A donor in a prolate valley

The masses along x, y and z are 1, 1 and 10. In effective atomic units H = ½p_x² + ½p_y² + 0.05p_z² − 1/r. Enclose E, the second level with L_z = m = 1 and odd parity under z → −z, in the 3D continuum.

Bounds are rounded outwards (lower ones down, upper ones up). Gaps and percentages come from the printed numbers.

Lowering every inverse mass to 0.1 leaves a Coulomb level with n = 4, so E ≥ −1/(2·0.1·4²) ≥ −0.31250.

To prove E ≥ ε, show that H − ε has at most one negative eigenvalue. For a share t of the kinetic energy, write H − ε = [t(p² + λ²)/2 − 1/r] + W. The bracket is diagonal in the Sturmians, which are Coulomb functions with the common exponent λ and ⟨1/r⟩ = 1. Its entries are tλn − 1, with n = radial nodes + ℓ + 1, so only the first few are negative. W is a sum of squares ‖Xψ‖². Projecting each Xψ on a few Sturmians can only lower it, and leaves a finite matrix (Bazley–Fox).

Take t = 0.1, λ = 1.45 and ε = −0.10513, so that W = 0.45(p_x² + p_y²) + 0.000005. Drop the last term, which is positive. Let c₁ to c₉ be ψ's coefficients on (nℓ) = 3d, 4d, 5d, 5g, 6d, 6g, 7d, 7g, 7i. The bracket is nonnegative on all others, and on these it gives
  −0.565c₁² − 0.42c₂² − 0.275c₃² − 0.275c₄² − 0.13c₅² − 0.13c₆² + 0.015c₇² + 0.015c₈² + 0.015c₉².
Projected on n ≤ 6, the term in p_x² + p_y² adds
  1.113(c₁ + 0.3927c₂ − 0.04160c₃ + 0.5225c₄ − 0.08151c₅ + 0.1983c₆ − 0.04076c₇ + 0.07750c₈)²
  + 1.255(c₂ + 0.4498c₃ − 0.03060c₄ − 0.2076c₅ + 0.5049c₆ − 0.1038c₇ + 0.1974c₈)²
  + 1.255(c₃ − (√6/36)c₄ + (5√6/46)c₅ − (√15/138)c₆ − (13√6/138)c₇ + 0.4388c₈)²
  + 1.299(c₄ + (6√10/215)c₆ − 0.09721c₈ + 0.6679c₉)²
  + 0.7295(c₅ − (√10/30)c₆ + (2/3)c₇ − (√55/30)c₈)²
  + 0.4249(c₆ + (√22/11)c₈ − (√770/154)c₉)²
  + 0.3263(c₇)²
  + 0.3263(c₈)²
  + 0.3263(c₉)².
The sum has the diagonal 0.548, 1.01, 1.24, 1.33, 0.750, 0.678, 0.748, 0.773, 0.935. Eliminating c₉ down to c₁ gives the pivots 0.935, 0.758, 0.647, 0.546, 0.413, 0.439, 0.309, −0.135, 0.261. With only one negative pivot, E ≥ −0.10513.

Now every square is projected on n ≤ N + 1 and ℓ ≤ max ℓ + 1. The upper bound is Rayleigh–Ritz's on n ≤ N, with its own λ, and both are checked in interval arithmetic.
N | max ℓ | functions | λ | t | lower | upper | gap/binding | seconds, given λ
4 | 3 | 2 | 1.5 | 0.099 | −0.114 | −0.050 | 0.85 | 0.07
5 | 4 | 4 | 1.4 | 0.099 | −0.104 | −0.055 | 0.65 | 0.08
7 | 6 | 9 | 1.2 | 0.099 | −0.089 | −0.0677 | 0.28 | 0.08
9 | 8 | 16 | 1.2 | 0.099 | −0.0792 | −0.0727 | 0.086 | 0.09
12 | 11 | 30 | 1.2 | 0.099 | −0.07623 | −0.07485 | 0.018 | 0.1
16 | 12 | 54 | 1.2 | 0.099 | −0.07572 | −0.07535 | 0.0049 | 0.1
22 | 14 | 98 | 1.2 | 0.099 | −0.075591 | −0.075497 | 0.0012 | 0.1
30 | 17 | 168 | 1.2 | 0.099 | −0.0755599 | −0.075536 | 3.2e-4 | 0.2
42 | 21 | 310 | 1.2 | 0.099 | −0.07555123 | −0.07554978 | 1.9e-5 | 0.3
58 | 26 | 572 | 1.2 | 0.099 | −0.075550695 | −0.075550674 | 2.8e-7 | 1
The binding energy obeys 0.075550674 ≤ −E ≤ 0.075550695, and relative gaps use its lower end. The earlier lower bounds fall short of the best upper one by 314% (heaviest mass) and 39% (the worked projection).

At N = 42 and ε = −0.07555123, W = 0.4505(p_x² + p_y²) + 0.0005p_z² + 0.00427123. Without the term in p_x² + p_y², the bound is −0.32; without p_z², the bound is −0.07580.

Keeping only the lowest angular momenta, at N = 42 and the same λ, with t searched afresh:
max ℓ | its weight in ψ at N = 58 (uncertified) | lower | upper
2 | 0.6580 | none found | −0.0508
4 | 0.2077 | −0.095 | −0.063
6 | 0.0872 | −0.0834 | −0.0706
8 | 0.0327 | −0.0779 | −0.0736
10 | 0.0104 | −0.07616 | −0.07492

The best Ritz function's moments (uncertified) are ⟨1/r⟩ ≈ 0.151, ⟨x² + y²⟩ ≈ 56.7, ⟨z²⟩ ≈ 21.4, ⟨p_x² + p_y²⟩ ≈ 0.102 and ⟨p_z²⟩ ≈ 0.491.

Other levels, bounded the same way:
sector | level | lower | upper | level − E ≥ | ≤
m = 0, even in z | 1 | −0.922393 | −0.922383 | −0.846843 | −0.846832
m = 0, odd in z | 1 | −0.395371 | −0.395356 | −0.319821 | −0.319805
m = 1, even in z | 1 | −0.173774 | −0.173772 | −0.098224 | −0.098221
m = 1, odd in z | 1 | −0.117343 | −0.117339 | −0.041793 | −0.041788

Varying the mass along z:
mass along z | binding at least | at most
3 | 0.049008 | 0.049010
7 | 0.067018 | 0.067022
10 | 0.075550 | 0.075551
14 | 0.083971 | 0.083973